Ising model on the square lattice, with J₁, J₂, J₄ and J₅

The infinite square lattice consists of the integer points (x, y), with metric R² = x² + y². Each site has a spin σ = ±1, and H = Σ J σᵢσⱼ, counting each pair once, with couplings labelled by symmetry class.

class | R² | example | pairs per site
1 | 1 | (0,0) to (1,0) | 2
2 | 2 | (0,0) to (1,1) | 2
4 | 5 | (0,0) to (2,1) | 4
5 | 8 | (0,0) to (2,2) | 2

Bound the ground-state energy per site, E₀, for (J₁, J₂, J₄, J₅) = (20, −8, −11, −5), (3, 1, −1, 1), (−3, 1, −1, 3), (5, −1, 1, 1), (2, 2, 1, 1), (−4, 1, −1, 1) and (3, 1, −2, −2).

With spatial averages C = ⟨σᵢσⱼ⟩, the energy per site is E = 2J₁C₁ + 2J₂C₂ + 4J₄C₄ + 2J₅C₅. An inequality that holds in every state of a small cluster can be averaged over all the cluster's symmetry images. That makes it a linear constraint on these moments in any configuration, periodic or not. Below, a, b, c, … are the values on a cluster's sites, in order, and brackets give the classes of their pairs. Each step adds a constraint that the last optimum violates, and minimizes E again. The steps were picked from a wider search, with the final certificate known.

For (20, −8, −11, −5), E = 40C₁ − 16C₂ − 44C₄ − 10C₅. Term by term, E ≥ −110 at the moments (C₁, C₂, C₄, C₅) = (−1, 1, 1, 1).
On the triangle a (0,0), b (1,0), c (2,1) [ab in class 1; bc in 2; ac in 4], ⟨(a+b−c)²⟩ = 3 + 2C₁ − 2C₂ − 2C₄ ≥ 1, as the sum is odd, so L₁ = 1 + C₁ − C₂ − C₄ ≥ 0. It was −2 at the last optimum; now linear programming gives E ≥ −78 at (−1, −1, 1, 1).
On the triangle a (0,0), b (1,0), c (2,2) [ab in 1; bc in 4; ac in 5], (a+b−c)² ≥ 1 gives L₂ = 1 + C₁ − C₄ − C₅ ≥ 0. It was −2; now E ≥ −58 at (−1, −1, 1, −1).
On (0,0), (2,1), (1,2) [bc in 2; ab, ac in 4], (b+c−a)² ≥ 1 gives L₃ = 1 + C₂ − 2C₄ ≥ 0. It was −2; now E ≥ −46 at (−1, −1/3, 1/3, −1/3).
On (0,0), (1,0), (0,1) [ab, ac in 1; bc in 2], (a+b+c)² ≥ 1 gives L₄ = 1 + 2C₁ + C₂ ≥ 0. It was −4/3; now E ≥ −42 at (−1/2, 0, 1/2, 0).
On a (0,0), b (1,0), c (0,1), d (1,1), e (2,2) [ab, ac, bd, cd in 1; ad, bc, de in 2; be, ce in 4; ae in 5], ⟨(a+b+c+d−e)²⟩ = 5 + 8C₁ + 2C₂ − 4C₄ − 2C₅ ≥ 1, so L₅ = 2 + 4C₁ + C₂ − 2C₄ − C₅ ≥ 0. It was −1; now E ≥ −198/5 at (−1/5, 1/5, 3/5, 1/5).
On a (0,0), b (1,0), c (2,0), d (0,1), e (2,1), f (0,2) [ab, ad, bc, ce, df in 1; bd, be in 2; ac, af, de in a further class 3, with R² = 4; ae, bf, cd, ef in 4; cf in 5], ⟨(a−b−c+d−e+2f)²⟩ = 9 + 8C₁ − 12C₄ − 4C₅ ≥ 1, so L₆ = 2 + 2C₁ − 3C₄ − C₅ ≥ 0. It was −2/5; now E ≥ −110/3 at (−1/3, 1/3, 1/3, 1/3).
The certificate is E + 110/3 = (53/3)L₁ + L₂ + (5/3)L₅ + (22/3)L₆, in which no term is negative. From above, a search of periodic cells suggests σ = +1 only where x − y ≡ 0 mod 3 (3-site cell). Per cell 4 of 6, 2 of 6, 4 of 12 and 2 of 6 pairs are antiparallel, which matches the optimum, so E₀ = −110/3.
Relative to the ordering energy (a uniformly random configuration’s energy minus this one’s), 110/3, the gap went 200%, 113%, 58%, 25%, 15%, 8.0%, 0, and dropping one constraint reopens it to 58% (L₁), 1.2% (L₂), 3.6% (L₅) or 8.0% (L₆). For general couplings the multipliers are (2J₁ − 5J₂ + 2J₄ + J₅)/3 on L₁, 2J₄ − J₂ − 3J₅ on L₂, (2J₁ + J₂ + 2J₄ + J₅)/3 on L₅ and (2J₂ + 2J₅ − 2J₁ − 8J₄)/3 on L₆. Varying J₂ alone, the proof holds for −13 ≤ J₂ ≤ −7. Below −13 the structure is beaten by σ = +1 everywhere, with moments (1, 1, 1, 1).

For (3, 1, −1, 1), E = 6C₁ + 2C₂ − 4C₄ + 2C₅. With L₁ to L₆, E ≥ −7 at (−1/2, 0, 1/2, −1).
The certificate is E + 7 = (3/2)L₁ + (5/4)L₃ + (9/4)L₄ + 2(1 + C₅). Take σ = −1 only where 2x + y ≡ 0, 1 mod 4 (4-site cell). Per cell 6 of 8, 4 of 8, 4 of 16 and 8 of 8 pairs are antiparallel, which matches the optimum, so E₀ = −7.
Relative to the ordering energy, 7, dropping one constraint reopens the gap to 14% (L₃). Dropping just L₁ or L₄ costs nothing. For general couplings the multipliers are (J₁ − 2J₂ − 2J₄)/2 on L₁, (2J₂ − J₁ − 6J₄)/4 on L₃, (3J₁ + 2J₂ + 2J₄)/4 on L₄ and 2J₅ on (1 + C₅). Varying J₅ alone, the proof holds for J₅ ≥ 0.

For (−3, 1, −1, 3), E = −6C₁ + 2C₂ − 4C₄ + 6C₅. With L₁ to L₆, E ≥ −14 at (1, −1, 0, −1).
On the sites of L₂, (a−b+c)² ≥ 1 gives L₇ = 1 − C₁ − C₄ + C₅ ≥ 0. It was −1; now E ≥ −10 at (1, −1, −1, −1).
On the sites of L₄, (b+c−a)² ≥ 1 gives L₈ = 1 − 2C₁ + C₂ ≥ 0. It was −2; now E ≥ −8 at (0, −1, 0, −1).
On (0,0), (1,1), (2,2) [ab, bc in 2; ac in 5], (a+b+c)² ≥ 1 gives L₉ = 1 + 2C₂ + C₅ ≥ 0. It was −2; now E ≥ −7 at (1/2, 0, −1/2, −1).
The certificate is E + 7 = 4L₇ + L₈ + (1/2)L₉ + (3/2)(1 + C₅). Take σ = −1 only where y ≡ 0, 1 mod 4 (4-site cell). Per cell 2 of 8, 4 of 8, 12 of 16 and 8 of 8 pairs are antiparallel, which matches the optimum, so E₀ = −7.
Relative to the ordering energy, 7, the gap went 100%, 43%, 14%, 0, and dropping one constraint reopens it to 100% (L₇), 14% (L₈) or 14% (L₉). As C₄ = −1/2 − L₇ + (1/2)L₈ − (1/4)L₉ + (5/4)(1 + C₅), any configuration within ε of E₀ has −1/2 − (1/2)ε ≤ C₄ ≤ −1/2 + (5/6)ε.

For (5, −1, 1, 1), E = 10C₁ − 2C₂ + 4C₄ + 2C₅. With L₁ to L₉, E ≥ −18 at (−1, 1, −1, −1).
On the sites of L₉, (a−b+c)² ≥ 1 gives L₁₀ = 1 − 2C₂ + C₅ ≥ 0. It was −2; now E ≥ −14 at (−1, 1, −1, 1).
The certificate is E + 14 = 2L₄ + 2L₁₀ + 6(1 + C₁) + 4(1 + C₄). Take σ = −1 only where x + y ≡ 0 mod 2 (2-site √2×√2 cell). Per cell 4 of 4, 0 of 4, 8 of 8 and 0 of 4 pairs are antiparallel, which matches the optimum, so E₀ = −14.
Relative to the ordering energy, 14, the gap went 29%, 0, and dropping one constraint reopens it to 14% (L₄) or 29% (L₁₀). The simpler choice of σ = +1 everywhere has moments (1, 1, 1, 1), so the certificate's nonzero terms are L₄ = 4, 1 + C₁ = 2 and 1 + C₄ = 2, and it lies 2·4 + 6·2 + 4·2 = 28 above the lower bound.

For (2, 2, 1, 1), E = 4C₁ + 4C₂ + 4C₄ + 2C₅. With L₁ to L₁₀, E ≥ −8 at (−1/2, 0, −1, −1).
On the sites of L₃, (a+b+c)² ≥ 1 gives L₁₁ = 1 + C₂ + 2C₄ ≥ 0. It was −1; now E ≥ −6 at (−1/2, 0, −1/2, −1).
On the sites of L₂, (a+b+c)² ≥ 1 gives L₁₂ = 1 + C₁ + C₄ + C₅ ≥ 0. It was −1; now E ≥ −14/3 at (−1/3, −1/3, −1/3, −1/3).
On a (1,0), b (2,0), c (0,1), d (1,1), e (0,2) [ab, ad, cd, ce in 1; ac, bd, de in 2; ae, bc in 4; be in 5], ⟨(a+b+c+d+e)²⟩ = 5 + 8C₁ + 6C₂ + 4C₄ + 2C₅ ≥ 1, so L₁₃ = 2 + 4C₁ + 3C₂ + 2C₄ + C₅ ≥ 0. It was −4/3; now E ≥ −18/5 at (0, −1/5, −2/5, −3/5).
On a (0,0), b (1,0), c (2,0), d (0,1), e (1,1), f (2,1), g (0,2), k (1,2), add these lines, whose means follow the arrows:
  2(bc + cf + dg + gk) + be + de + ef + ek → 12C₁
  2(ce + eg) + bd + bf + dk + fk → 8C₂
  2(bg + cd + ck + fg) → 8C₄
  5cg → 5C₅
  bk + df − (ac + ag) → 0, in class 3
Over 2⁸ states the least sum is −7, so L₁₄ = 7 + 12C₁ + 8C₂ + 8C₄ + 5C₅ ≥ 0. It was −4/5; now E ≥ −10/3 at (0, −1/3, −1/3, −1/3).
The certificate is E + 10/3 = (1/3)L₉ + (2/3)L₁₁ + (1/3)L₁₄. Take σ = −1 only where 3x + y ≡ 0, 1, 3 mod 6 (6-site cell). Per cell 6 of 12, 8 of 12, 16 of 24 and 8 of 12 pairs are antiparallel, which matches the optimum, so E₀ = −10/3.
Relative to the ordering energy, 10/3, the gap went 140%, 80%, 40%, 8.0%, 0, and dropping one constraint reopens it to 8.0% (L₉), 25% (L₁₁) or 8.0% (L₁₄). The simpler choice of σ = −1 only where x + y ≡ 0 mod 2 (2-site √2×√2 cell) has moments (−1, 1, −1, 1), so the certificate's nonzero term is L₉ = 4, and it lies (1/3)·4 = 4/3 above the lower bound.

For (−4, 1, −1, 1), E = −8C₁ + 2C₂ − 4C₄ + 2C₅. With L₁ to L₁₄, E ≥ −8 at (1, 1, 1, 1).
The certificate is E + 8 = L₃ + 2L₇ + L₈ + 4(1 − C₁). Take σ = +1 everywhere. Per cell 0 of 2, 0 of 2, 0 of 4 and 0 of 2 pairs are antiparallel, which matches the optimum, so E₀ = −8.
Relative to the ordering energy, 8, dropping one constraint reopens the gap to 20% (L₈). Dropping just L₃ or L₇ costs nothing. As C₂ = 1 + L₈ − 2(1 − C₁), and C₂ ≤ 1 always, any configuration within ε of E₀ has 1 − (1/2)ε ≤ C₂ ≤ 1.

For (3, 1, −2, −2), E = 6C₁ + 2C₂ − 8C₄ − 4C₅. With L₁ to L₁₄, E ≥ −44/7 at (−1/7, −1/7, 3/7, 3/7).
On a (0,−1), b (1,0), c (2,0), d (2,1), e (0,2) [bc, cd in 1; ab, bd in 2; ac, be, de in 4; ad, ce in 5; ae in a further class 6, with R² = 9], ⟨(b+c+d−a−e)²⟩ = 5 + 4C₁ − 6C₄ − 4C₅ + 2C₆ ≥ 1, so 2 + 2C₁ − 3C₄ − 2C₅ + C₆ ≥ 0. On a (0,0), b (1,0), c (0,1), d (3,1), e (2,2) [ab, ac in 1; bc, de in 2; bd, be, ce in 4; ae in 5; cd in 6; ad in a further class 7, with R² = 10], ⟨(a+b+c−d−e)²⟩ = 5 + 4C₁ + 4C₂ − 6C₄ − 2C₅ − 2C₆ − 2C₇ ≥ 1, so 2 + 2C₁ + 2C₂ − 3C₄ − C₅ − C₆ − C₇ ≥ 0. On a (1,−1), b (−1,0), c (0,0), d (2,1), e (0,2) [bc in 1; ac in 2; ce in 3; ab, ad, be, cd, de in 4; ae, bd in 7], ⟨(a−b+c−d+e)²⟩ = 5 − 2C₁ + 2C₂ − 10C₄ + 2C₃ + 4C₇ ≥ 1, so 2 − C₁ + C₂ − 5C₄ + C₃ + 2C₇ ≥ 0. On a (−1,0), b (0,0), c (1,0), d (2,0), e (0,2), f (1,2) [ab, bc, cd, ef in 1; ac, bd, be, cf in 3; ae, bf, ce, df in 4; af, de in 5; ad in 6], ⟨(a+b+c+d−2e−f)²⟩ = 9 + 10C₁ − 12C₄ − 6C₅ − 2C₃ + 2C₆ ≥ 1, so 4 + 5C₁ − 6C₄ − 3C₅ − C₃ + C₆ ≥ 0. Adding these four with weights 1, 2, 1 and 1 cancels C₃, C₆ and C₇ and leaves L₁₅ = 12 + 10C₁ + 5C₂ − 20C₄ − 7C₅ ≥ 0. It was −12/7; now E ≥ −6 at (0, −1, 0, 1).
The certificate is E + 6 = (7/3)L₂ + (2/3)L₃ + (1/2)L₅ + (1/6)L₁₅. Take σ = −1 only where y ≡ 0 mod 2 (2-site cell). Per cell 2 of 4, 4 of 4, 4 of 8 and 0 of 4 pairs are antiparallel, which matches the optimum, so E₀ = −6.
Relative to the ordering energy, 6, the gap went 4.8%, 0, and dropping one constraint reopens it to 6.7% (L₂), 1.2% (L₅) or 4.8% (L₁₅). Dropping just L₃ costs nothing. For general couplings the multipliers are (18J₂ + 18J₄ − 5J₁ − 20J₅)/3 on L₂, (18J₂ + 12J₄ − 4J₁ − 10J₅)/3 on L₃, (J₁ + 2J₂ + 2J₄)/2 on L₅ and (J₁ − 6J₂ − 6J₄ + 4J₅)/6 on L₁₅. Varying J₄ alone, the proof holds for −13/6 ≤ J₄ ≤ −11/6.

The searches whose results were kept took 0.3 s, with candidate clusters and inequalities already listed.